Bounds on the spin states of an octahedral d⁶ complex

The cluster has seven orbitals and 10 electrons, with model parameters in eV:
- ion A: orbitals xz, yz, xy, z² and x²−y² at ε = −8.5, with z² and x²−y² raised by 1; U = 3, J = 0.5
- ligand L: orbitals z² and x²−y² at ε = 0; no interaction
Each atom has Σ εᵢnᵢ + U Σ nᵢ↑nᵢ↓, plus Kanamori's (U − 5J/2)nᵢnⱼ − 2J Sᵢ·Sⱼ + J(c†ᵢ↑c†ᵢ↓cⱼ↓cⱼ↑ + h.c.) for each pair of its orbitals. The hopping −t Σσ (c†ᵢσ cⱼσ + h.c.) has t = 1.36 for A(z²)–L(z²) and A(x²−y²)–L(x²−y²). Ligand orbitals are named after the d orbitals whose symmetry they share.

E(S) is this finite model's lowest energy with total spin S, measured from −23 eV, the rounded minimum without hopping. Which spin is lowest, and how much of the Hilbert space does a proof need?

Bounds are rounded outwards (lower ones down, upper ones up, after a tiny safety margin that can shift even round values). Unless stated otherwise, differences and percentages come from the printed numbers, and those marked ≤ are rounded up.

Write n(s) for an atom with n electrons and spin s. The atomic multiplets used below are
- A: 6(2) at −23; 6(1) at −21.686 and −18.814; 6(0) at −21.422 and −18.5; 7(3/2) at −19 and −18; 7(1/2) at −18.232, −17.5 and −16.914; 8(1) at −13.5 and −12.5; 8(0) at −12.5
- L: 0 for any filling

Sort the states of spin S into classes by the multiplet on each atom. If a state's parts have lengths xₖ, then ⟨H⟩ ≥ Σ fₖxₖ² − 2Σ τₖₗxₖxₗ, where fₖ is class k's atomic energy and τₖₗ, for l < k, is the norm of the hopping between two classes. So this comparison matrix's lowest eigenvalue bounds E(S) from below. H also conserves the parity of the electron count in each of {A(z²), L(z²)}, {A(x²−y²), L(x²−y²)}, A(xz), A(yz) and A(xy), so each parity sector can have its own matrix, and E(S) is at least the least of their bounds. Numerically a lowest state lies in (even, even, even, even, even) for S = 0, (odd, even, odd, even, even) for S = 1 and (odd, odd, even, odd, odd) for S = 2. There the matrix has 17 classes for S = 0, 12 classes for S = 1 and three classes for S = 2, of which the table lists the main ones.

class | A L | f | τ to earlier rows, S = 0 | τ to earlier rows, S = 1 | τ to earlier rows, S = 2 | x² at the bound, S = 2 | true weight
1 | 6(2) 4(0) | 0 | no such state | no such state | – | 0.884 | 0.884
2 | 6(1) 4(0) | 1.314 | no such state | – | no such state | – | –
3 | 6(0) 4(0) | 1.578 | – | no such state | no such state | – | –
4 | 7(3/2) 3(1/2) | 4 | no such state | 1.52 to 2 | no such state | – | –
5 | 6(1) 4(0) | 4.186 | no such state | 0.400 to 4 | no such state | – | –
6 | 6(0) 4(0) | 4.5 | – | no such state | no such state | – | –
7 | 7(1/2) 3(1/2) | 4.768 | 2.64 to 3, 0.498 to 6 | no such state | no such state | – | –
8 | 7(3/2) 3(1/2) | 5 | no such state | no such state | 1.92 to 1 | 0.113 | 0.113
9 | 7(1/2) 3(1/2) | 5.5 | no such state | 1.42 to 2, 0.374 to 5 | no such state | – | –
10 | 7(1/2) 3(1/2) | 6.086 | no such state | 0.992 to 2, 0.277 to 5 | no such state | – | –
11 | 8(1) 2(1) | 9.5 | 2.28 to 7 | no such state | no such state | – | –
12 | 8(0) 2(0) | 10.5 | 1.86 to 7 | no such state | no such state | – | –
13 | 8(1) 2(0) | 10.5 | no such state | 1.92 to 4, 1.36 to 9, 1.09 to 10 | no such state | – | –
14 | 8(1) 2(1) | 10.5 | no such state | 0.785 to 4, 1.47 to 9, 0.888 to 10 | no such state | – | –
the rest | … | … | … | … | … | 0.003 | 0.003

With their entries unrounded, the whole matrices' lowest eigenvalues are at least −0.2645, −0.1025 and −0.6872. Next, keep all states below a cut in f. Alone they give an upper bound. Keeping their coupling to the rest, whose own block is replaced by floors from its comparison matrix, gives a lower bound. For S = 2 the cuts keep 3, 5, 23, 26 and 35 of 35 states. The last row is a verified diagonalization, and the others took 0.5 s in all.

method | E(0) | E(1) | E(2)
classes by charge alone | ≥ −0.326 | ≥ −0.275 | ≥ −0.828
classes by multiplet | ≥ −0.265 | ≥ −0.103 | ≥ −0.688
classes by multiplet and parity | ≥ −0.265 | ≥ −0.103 | ≥ −0.688
cut at 1 eV | ≥ −0.265 | ≥ −0.103 | [−0.688, 0.001]
cut at 3 eV | [−0.265, 1.578] | [−0.103, 1.314] | [−0.688, 0.001]
cut at 6 eV | [−0.265, 0.082] | [−0.103, 0.288] | [−0.688, −0.654]
cut at 10 eV | [−0.234, −0.064] | [−0.008, 0.158] | [−0.688, −0.654]
cut at 16 eV | [−0.233, −0.211] | [−0.001, 0.004] | [−0.688, −0.687]
all states | [−0.2320, −0.2319] | [−0.0010, −0.0009] | [−0.6872, −0.6871]

For S = 2 the multiplet bound in the sector shown is tight to 10⁻⁶ eV before rounding. The ground state is a quintet, and the singlet is 455.1 to 455.3 meV higher. Given its upper bound, the rows down to classes by charge alone already exclude the other spins shown.

With every hopping scaled, the bound by multiplet and parity and a numerical eigenvector give these brackets.

factor | E(0) | E(1) | E(2) | width/|E(2)|
0.25 | [1.44359, 1.44384] | [1.21777, 1.21849] | [−0.04601, −0.04600] | ≤0.03%
0.5 | [1.0613, 1.0646] | [0.9363, 0.9463] | [−0.18126, −0.18125] | ≤0.01%
1.5 | [−2.076, −1.979] | [−1.605, −1.297] | [−1.43670, −1.43669] | ≤0.01%
2 | [−4.175, −3.992] | [−3.391, −2.802] | [−2.35397, −2.35396] | ≤0.01%